A quadrilateral in the magnetic field B = 8

The vertices are (0, 0), (3, 1), (1, 2) and (0, 1). Bound the lowest eigenvalue λ₁ of the continuum (−i∇ − A)², with curl A = B and hard walls.

Bounds, including that on |A|, are rounded outwards (lower ones down, upper ones up). Percentages come from the printed bounds.

The flux is 8×3/2π = 3.82 quanta. Take A = B(−0.6y + 0.5, 0.4x − 0.5).

corner | A/B | squared
(0, 0) | (0.5, −0.5) | 0.5
(3, 1) | (−0.1, 0.7) | 0.5
(1, 2) | (−0.7, −0.1) | 0.5
(0, 1) | (−0.1, −0.5) | 0.26

So |A| ≤ 0.708B, and by the triangle inequality no √λₙ moves faster than 0.708 per unit of B. If the bound so carried for level n exceeds Ritz value n − 1, Lehmann–Goerisch restores tight lower bounds below n. Each step thus spends at least one level. At B = 0, where Lehmann–Goerisch starts the chain from Liu's bound on a higher level, 7.9331 ≤ λ₁ ≤ 7.9332. Each row carries one bound to the next field, checks it against the Ritz value below it, and encloses λ₁ there.

at the old B | new B | carried bound | Ritz | λ₁
λ₃₁ ≥ 158.9 | 0.05 | (√158.9 − 0.0354)² ≥ 158.0 | λ₃₀ ≤ 155.3 | 7.933 to 7.934
λ₂₉ ≥ 147.3 | 0.1 | (√147.3 − 0.0354)² ≥ 146.4 | λ₂₈ ≤ 144.6 | 7.933 to 7.934
λ₂₆ ≥ 134.2 | 0.15 | (√134.2 − 0.0354)² ≥ 133.3 | λ₂₅ ≤ 130.6 | 7.933 to 7.935
λ₂₅ ≥ 128.9 | 0.2 | (√128.9 − 0.0354)² ≥ 128.0 | λ₂₄ ≤ 125.8 | 7.934 to 7.935
λ₂₃ ≥ 121.0 | 0.3 | (√121.0 − 0.0708)² ≥ 119.4 | λ₂₂ ≤ 117.3 | 7.936 to 7.937
λ₂₂ ≥ 116.1 | 0.35 | (√116.1 − 0.0354)² ≥ 115.3 | λ₂₁ ≤ 112.7 | 7.937 to 7.939
λ₂₁ ≥ 111.4 | 0.45 | (√111.4 − 0.0708)² ≥ 109.9 | λ₂₀ ≤ 107.8 | 7.941 to 7.942
λ₂₀ ≥ 106.6 | 0.65 | (√106.6 − 0.1416)² ≥ 103.6 | λ₁₉ ≤ 102.3 | 7.949 to 7.950
λ₁₉ ≥ 101.3 | 0.85 | (√101.3 − 0.1416)² ≥ 98.46 | λ₁₈ ≤ 97.46 | 7.961 to 7.962
λ₁₈ ≥ 96.52 | 1.1 | (√96.52 − 0.177)² ≥ 93.07 | λ₁₇ ≤ 92.13 | 7.981 to 7.982
λ₁₆ ≥ 89.70 | 1.75 | (√89.70 − 0.4602)² ≥ 81.19 | λ₁₅ ≤ 80.57 | 8.054 to 8.055
λ₁₄ ≥ 79.12 | 2.1 | (√79.12 − 0.2478)² ≥ 74.77 | λ₁₃ ≤ 74.21 | 8.107 to 8.108
λ₁₃ ≥ 73.75 | 2.55 | (√73.75 − 0.3186)² ≥ 68.37 | λ₁₂ ≤ 67.90 | 8.190 to 8.191
λ₁₂ ≥ 67.57 | 2.8 | (√67.57 − 0.177)² ≥ 64.69 | λ₁₁ ≤ 64.18 | 8.242 to 8.243
λ₁₁ ≥ 63.91 | 3.3 | (√63.91 − 0.354)² ≥ 58.37 | λ₁₀ ≤ 57.95 | 8.362 to 8.363
λ₁₀ ≥ 57.72 | 3.75 | (√57.72 − 0.3186)² ≥ 52.98 | λ₉ ≤ 52.56 | 8.486 to 8.487
λ₉ ≥ 52.38 | 4 | (√52.38 − 0.177)² ≥ 49.84 | λ₈ ≤ 49.19 | 8.561 to 8.562
λ₈ ≥ 49.12 | 4.7 | (√49.12 − 0.4956)² ≥ 42.41 | λ₇ ≤ 42.12 | 8.796 to 8.797
λ₇ ≥ 42.00 | 5 | (√42.00 − 0.2124)² ≥ 39.29 | λ₆ ≤ 38.71 | 8.908 to 8.909
λ₆ ≥ 38.67 | 5.85 | (√38.67 − 0.6018)² ≥ 31.54 | λ₅ ≤ 31.18 | 9.258 to 9.259
λ₅ ≥ 31.15 | 6.2 | (√31.15 − 0.2478)² ≥ 28.44 | λ₄ ≤ 28.20 | 9.417 to 9.418
λ₄ ≥ 28.15 | 7.25 | (√28.15 − 0.7434)² ≥ 20.81 | λ₃ ≤ 20.59 | 9.941 to 9.942
λ₃ ≥ 20.56 | 8 | (√20.56 − 0.531)² ≥ 16.02 | λ₂ ≤ 14.64 | 10.3578 to 10.3580

After 23 steps with 581 quintic functions (6.9 s), 10.3578 ≤ λ₁ ≤ 10.3580, a width of 0.0082% of the magnetic shift, which is about 10.3580 − 7.9331 = 2.4249. Also 14.63 ≤ λ₂ ≤ 14.64. The Landau bound λ₁ ≥ B reaches 77% of λ₁, and the diamagnetic bound, which is the field-free 7.9331, reaches 77%. Uncertified, the field-free state has the position covariance C ≈ [0.128, 0.0240; 0.0240, 0.0693], so its shift B² det C/tr C ≈ 2.69 in the best linear gauge is 1.11 times the true one.